Bosons with pair hopping on the Shastry–Sutherland lattice at filling 1/2

Each site of the infinite Shastry–Sutherland lattice (a square lattice with orthogonal diagonals in every second square) holds any number of bosons, n = b†b. A site has 4 square bonds and 1 diagonal bond.
H = −Σ_square K_ij − 3 Σ_diagonal K_ij + Σ u_i, with K_ij = b_i†b_j + b_i†²b_j² + h.c. and u = 30n(n − 1).
Bound e, the lowest energy per site at mean density ⟨n⟩ = 1/2.

Bounds and percentage ranges are rounded outwards (lower ends down, upper ends up). Gaps and other percentages come from the printed numbers.

Anderson's bound writes H as a sum of overlapping cluster Hamiltonians h, each at least its lowest level. Single bonds need no chemical potential here. Each h conserves N = Σ n, so small N can be diagonalized (levels at or near the minimum are rounded down, to certified floors). For the tail of large N, h is bounded by a sum of one-site floors, since K_ij ≤ κ_i + κ_j with κ = n².
A square bond has h = −K₁₂ + (1/7)(u₁ + u₂). On |1, 1⟩, |2, 0⟩ (symmetrized) it is [0, −2; −2, 46/7]. For N = 0…2 the lowest levels are 0, −1.0001, −0.561. For whole n the floor is (23/7)n² − (30/7)n ≥ 5n − 6 on each end, so h ≥ 5N − 12, which is at least 3 from N = 3 on.
A diagonal bond has 3 times the h of a square bond.
So e ≥ 2 × (−1.0001) + 1/2 × (−3.0003) ≥ −3.501.

For the star of bonds around a site, let h be 0.52u + 0.81n at the centre, plus the mean of 0.28u + 0.65n − 2K over its 4 square neighbours, plus 0.2u + 0.43n − 1.5K for its diagonal neighbour. For N = 0…7 the lowest levels are 0, −1.244, −1.499, −1.5113, −1.321, −0.882, 0.64, 4.473. For whole n the floor is 12.1n² − 14.79n ≥ 3n − 5.69 on the centre, 1.6n² − 1.9375n ≥ 3n − 3.475 on each of 4 tips and 4.5n² − 5.57n ≥ 3n − 4.07 on one tip, so h ≥ 3N − 23.66, which is at least 0.34 from N = 8 on. The stars add up to H with u replaced by u + 1.89n, so e ≥ −0.945 − 1.5113 ≥ −2.457.

Trial states bound e from above. The best Gutzwiller product of one-site states that was found has probabilities P(0), P(1), … ≈ 0.505, 0.490, 0.005, <0.001, … with |⟨b⟩| = 0.57. From its unrounded amplitudes, on-site energy 0.309 and hopping −2.309 give e ≤ −2.000. Products of clusters of 2 sites, holding all the diagonal bonds, give −2.120. Those of 4 sites, holding 1/4 of the square bonds and all the diagonal bonds, give −2.140.

In the table, a cluster's bonds first have equal weights within a class, each with its share of its ends. Then each u, n and bond gets its own weight. The chemical potential is optimized for every entry. Sectors up to the listed N (lower for a row's smaller clusters) are certified one by one, on symmetric states, which hold the lowest level by Perron–Frobenius. A double star is a bond and every bond that touches it. A star's rim is the bonds among its tips. Reweighting the double stars stalled short of its optimum. Gaps from the reweighted bounds to −2.140 are relative to T = 2.42, the size of the hopping energy in the cluster product.
clusters | sites | N ≤ | states in the largest sector | e ≥ (equal) | e ≥ (reweighted) | gap | seconds
bonds | 2, 2 | 24 | 13 | −3.501 | −3.501 | 56% | 0.2
triangles | 3 | 5 | 12 | −2.641 | −2.641 | 21% | 0.07
4-rings + diagonal bonds | 4, 2 | 6 | 16 | −3.043 | −2.994 | 35% | 0.08
two triangles on one bond | 4 | 6 | 30 | −2.632 | −2.632 | 20% | 0.08
stars | 6 | 9 | 233 | −2.457 | −2.457 | 13% | 0.3
stars with their rims | 6 | 9 | 728 | −2.526 | −2.443 | 13% | 0.7
double stars | 9, 8 | 13 | 37359 | −2.398 | −2.367 | 9.4% | 43

Once averaged over the lattice's symmetries, a state has the same ⟨n⟩, ⟨u⟩ and ⟨K⟩ throughout each class, and reweighting exploits that. The optimum of the equally weighted double stars has these uncertified averages (leaving out a cluster whose bonds' weights are nearly 0, where any missing share lies):
part | averages | its share of the class's u or K when reweighting stalled
α: 1 site of degree 5 | ⟨n⟩ = 0.50, ⟨u⟩ = 0.254 | 0.28
β: 1 site of degree 5 | ⟨n⟩ = 0.51, ⟨u⟩ = 0.264 | 0.31
γ: 3 sites of degree 1 | ⟨n⟩ = 0.44, ⟨u⟩ = 0.227 | 0.12
δ: 1 site of degree 2 | ⟨n⟩ = 0.51, ⟨u⟩ = 0.244 | 0.14
ε: 2 sites of degree 1 | ⟨n⟩ = 0.44, ⟨u⟩ = 0.222 | 0.04
ζ: 1 site of degree 1 | ⟨n⟩ = 0.52, ⟨u⟩ = 0.224 | 0.10
1 square bond α–β | ⟨K⟩ = 0.55 | 0.26
3 square bonds β–γ | ⟨K⟩ = 0.66 | 0.36
1 diagonal bond β–δ | ⟨K⟩ = 0.88 | 0.53
1 square bond α–δ | ⟨K⟩ = 0.57 | 0.14
2 square bonds α–ε | ⟨K⟩ = 0.65 | 0.23
1 diagonal bond α–ζ | ⟨K⟩ = 0.91 | 0.46
When reweighting stalled, ⟨u⟩ = 0.291 to 0.292 on sites, ⟨K⟩ = 0.69 on square bonds and ⟨K⟩ = 0.84 on diagonal bonds. Leaving the weights of n, of u or of the bonds unoptimized gives −2.371, −2.377 or −2.396. With all weights free, also making equivalent sites agree on every P(n) up to n = 4 gives −2.365. Thus −2.365 ≤ e ≤ −2.140, and the Gutzwiller bound is too high by 5.7% to 16% of T.

With the hopping scaled by s, using reweighted stars with their rims:
s | e ≥ | Gutzwiller e ≤ | its largest |⟨b⟩|
1/4 | −0.559 | −0.450 | 0.52
1/2 | −1.151 | −0.931 | 0.53
3/4 | −1.778 | −1.445 | 0.55
5/4 | −3.149 | −2.602 | 0.59
As e is concave in s, the true hopping energy at s = 1 is at least (−3.149 + 2.14)/0.25 = −4.036 and at most (−2.14 + 0.559)/0.75 = −2.108.